Frustrating spins 1/2 and 3/2 on a 7-site fragment of the square lattice

Sites 1, 5, 6 have spin s = 1/2; sites 2, 3, 4, 7 have spin s = 3/2. H = Σ J Sᵢ·Sⱼ over 8 bonds:
J = 3 on 1–2, 1–3, 3–6, 4–5, 6–7
J = −1 on 2–4, 4–7
J = x on 3–4
As x rises from 0, bound the first point x* at which the ground state's total spin changes.

Bounds are rounded outwards (lower ones down, upper ones up), and the intercepts and slopes of the states' lines are rounded up. Percentages come from the printed bounds.

Write H = A + xB. For x ≤ 0, Lieb–Mattis applies to the sublattices {1,5,6} and {2,3,4,7}, of spins 3×1/2 = 3/2 and 4×3/2 = 6, so S = 9/2. Let E be the lowest energy with S = 9/2, and F that of the other 7 sectors. Certified diagonalization (<0.1 s) gives, at x = 0:
S | multiplets | energy ≥ | slope ⟨B⟩ ≤
1/2 | 46 | −13.241 | −2.412
3/2 | 74 | −14.051 | −1.667
5/2 | 78 | −15.570 | −1.017
7/2 | 62 | −17.438 | −0.549
9/2 | 38 | −19.548 | 1.925
11/2 | 18 | −13.990 | 2.104
13/2 | 6 | −4.506 | 2.058
15/2 | 1 | 6.749 | 2.251

Split B into solvable pieces:
  S₃·S₄ ≥ −(3/2)×(3/2 + 1) = −3.75
So B ≥ −3.75. By Weyl, F ≥ −17.438 − 3.75x while E's state at x = 0 gives E ≤ −19.547 + 1.925x, so x* ≥ 2.109/5.675 ≥ 0.371.

E and F are concave, so they lie above their chords and below their states' lines ⟨A⟩ + x⟨B⟩. The spin holds while one of E's lines is under F's chords, and has changed once one of F's lines is under E's chords. A coarse scan first finds the spin changed at x = 1, so start there.
x = 1: E ≥ −17.77 with line −19.339 + 1.571x, and F ≥ −18.374 (S = 7/2) with line −17.161 − 1.212x.
  −19.339 + 1.571x minus F's chord is −1.901 at 0 and 0.606 at 1, so x* ≥ 1×1.901/2.507 ≥ 0.758.
  −17.161 − 1.212x minus E's chord is 2.387 at 0 and −0.603 at 1, so x* ≤ 1×2.387/2.99 ≤ 0.799.
x = 0.78: E ≥ −18.128 with line −19.441 + 1.684x, and F ≥ −18.119 (S = 7/2) with line −17.25 − 1.112x.
  [0, 0.78] is safe: at worst, at 0.78, −18.127 < −18.119.
  −19.441 + 1.684x minus F's chord is −0.00848 at 0.78 and 0.617 at 1, so x* ≥ 0.78 + 0.22×0.00848/0.62548 ≥ 0.7829.
  −17.25 − 1.112x minus E's chord is 0.01064 at 0.78 and −0.592 at 1, so x* ≤ 0.78 + 0.22×0.01064/0.60264 ≤ 0.7839.

So 0.7829 ≤ x* ≤ 0.7839. The width is 0.13% of the lower end, and Weyl's bound reached 47% of that end. To first order in x, S = 7/2 would cross at (−17.438 + 19.548)/(1.925 + 0.549) ≈ 0.853. Classical spins start to cant near 0.667. Further diagonalization finds a ground state with S = 7/2 at x = 0.786, 1 and 1.5; S = 5/2 at x = 2, 3 and 5; S = 3/2 at x = 10.